Bose–Hubbard model on the ABB chain at filling 2

Each site of the infinite ABB chain (the pattern A, B, B repeats) holds any number of bosons, n = b†b. An A site (1/3 of all) has 2 AB bonds, and a B site has 1 AB bond and 1 BB bond.
H = −Σ_AB K_ij − Σ_BB K_ij + Σ u_i, with K_ij = b_i†b_j + h.c. and u = 10n(n − 1), to which B sites add 16n.
Bound e, the lowest energy per site at mean density ⟨n⟩ = 2.

Bounds and percentage ranges are rounded outwards (lower ends down, upper ends up). Gaps and other percentages come from the printed numbers.

Anderson's bound writes H as a sum of overlapping cluster Hamiltonians h, each at least its lowest level. A chemical potential handles the density: replacing u by v = u − 40n shifts e by −80. Each h conserves N = Σ n, so small N can be diagonalized (levels at or near the minimum are rounded down, to certified floors). For the tail of large N, h is bounded by a sum of one-site floors, since ±K_ij ≤ n_i + n_j.
An AB bond, from A to B, has h = −K₁₂ + ½v₁ + ½v₂. On |0, 4⟩, |1, 3⟩, |2, 2⟩, |3, 1⟩, |4, 0⟩ it is [12, −2, 0, 0, 0; −2, −26, −√6, 0, 0; 0, −√6, −44, −√6, 0; 0, 0, −√6, −42, −2; 0, 0, 0, −2, −20]. For N = 0…5 the lowest levels are 0, −20.123, −32.816, −42.7, −45.9031, −45.558. For whole n the floor is 5n² − 26n ≥ 8n − 57 on A and 5n² − 18n ≥ 8n − 33 on B, so h ≥ 8N − 90, which is at least −42 from N = 6 on.
A BB bond has h = −K₁₂ + ½(v₁ + v₂). On |2, 2⟩, |3, 1⟩, |4, 0⟩ (symmetrized) it is [−28, −2√3, 0; −2√3, −18, −2; 0, −2, 12]. For N = 0…4 the lowest levels are 0, −13, −24.385, −28.136, −29.0915. For whole n the floor is 5n² − 18n ≥ 8n − 33 on each end, so h ≥ 8N − 66, which is at least −26 from N = 5 on.
So e ≥ 80 + 2/3 × (−45.9031) + 1/3 × (−29.0915) ≥ 39.700.

For the star of bonds around an A site, let h be 0.9u − 35.7n at the centre, plus the mean of 0.54u − 22.2n − 1.42K over its 2 AB neighbours. For N = 0…8 the lowest levels are 0, −35.735, −53.582, −60.863, −67.642, −70.517, −72.0641, −71.657, −68.294. For whole n the floor is 9n² − 46.12n ≥ 6n − 75.36 on the centre and 2.7n² − 10.19n ≥ 6n − 24.27 on each of 2 tips, so h ≥ 6N − 123.9, which is at least −69.9 from N = 9 on.
For the star of bonds around a B site, let h be 0.49u − 18.7n at the centre, plus 0.05u − 1.5n − 0.29K for its AB neighbour, plus 0.24u − 8.9n − 0.5K for its BB neighbour. For N = 0…8 the lowest levels are 0, −10.912, −16.097, −18.016, −19.449, −20.064, −20.0973, −19.52, −18.039. For whole n the floor is 4.9n² − 16.55n ≥ 3n − 19.5 on the centre, 0.5n² − 2.29n ≥ 3n − 13.95 on one tip and 2.4n² − 7.96n ≥ 3n − 12.32 on one tip, so h ≥ 3N − 45.77, which is at least −18.77 from N = 9 on.
The stars add up to H with u replaced by u − 38.7n, so e ≥ 77.4 + 1/3 × (−72.0641) + 2/3 × (−20.0973) ≥ 39.980.

Trial states bound e from above. The best Gutzwiller product of one-site states that was found has probabilities P(0), P(1), … ≈ <0.001, 0.007, 0.574, 0.412, 0.007, <0.001, … with |⟨b⟩| = 1.04 on A, and 0.001, 0.230, 0.747, 0.022, <0.001, … with |⟨b⟩| = 0.83 on B. From its unrounded amplitudes, on-site energy 42.298 and hopping −1.602 give e ≤ 40.696. Products of clusters of 2 sites, holding 1/2 of the AB bonds and 1/2 of the BB bonds, give 40.537. A pair gas starts from n = 2 everywhere, with energy 41.333. Exciting a bond to the normalized first-order correction to its two sites costs Δ = 180/41 and 20, with matrix element τ = 2.705 and 2√3 on AB and BB bonds. Let ψ be the square root of a distribution that excites disjoint bonds with weight y² each, y = 0.39 and 0.15. As ψ ≥ 0 and no off-diagonal element of H is positive, other hops can be dropped, and a bond that is excited with probability w adds at most w(Δ − 2τ/y). The monomer–dimer recursion gives w ≥ 0.1148 and 0.01724. With 2/3 and 1/3 bonds per site that adds at most −0.876, so e ≤ 40.457. Matrix-product states of bond dimension 2, 4, 8 and 12 give 40.397, 40.252, 40.248 and 40.246.

In the table, a cluster's bonds first have equal weights within a class, each with its share of its ends. Then each u, n and bond gets its own weight. The chemical potential is optimized for every entry. Sectors up to the listed N are certified one by one, on symmetric states, which hold the lowest level by Perron–Frobenius. Gaps from the reweighted bounds to 40.246 are relative to T = 1.88, the size of the hopping energy in the matrix-product state.
clusters | sites | N ≤ | states in the largest sector | e ≥ (equal) | e ≥ (reweighted) | gap | seconds
bonds | 2, 2 | 24 | 25 | 39.700 | 39.865 | 20% | 0.2
stars | 3, 3 | 10 | 66 | 39.962 | 39.984 | 14% | 0.2
4 consecutive sites | 4, 4 | 12 | 455 | 40.090 | 40.154 | 4.9% | 0.8
5 consecutive sites | 5, 5 | 15 | 3876 | 40.120 | 40.190 | 3.0% | 3
6 consecutive sites | 6, 6 | 22 | 80730 | 40.140 | 40.201 | 2.4% | 230

For the 6 consecutive sites, leaving the weights of n, of u or of the bonds unoptimized gives 40.166, 40.165 or 40.155. With all weights free, also making equivalent sites agree on every P(n) up to n = 5 is inconclusive, as that search ended with a weaker bound. Thus 40.201 ≤ e ≤ 40.246, and the Gutzwiller bound is too high by 23% to 27% of T.

With the hopping scaled by s, using reweighted 5 consecutive sites:
s | e ≥ | Gutzwiller e ≤ | its largest |⟨b⟩|
1/4 | 41.251 | 41.334 | 0
1/2 | 41.016 | 41.297 | 0.69
3/4 | 40.652 | 41.055 | 0.95
5/4 | 39.655 | 40.261 | 1.10
3/2 | 39.069 | 39.765 | 1.15
2 | 37.777 | 38.633 | 1.23
As e is concave in s, the true hopping energy at s = 1 is at least (39.069 − 40.246)/0.5 = −2.354 and at most (40.246 − 40.652)/0.25 = −1.624.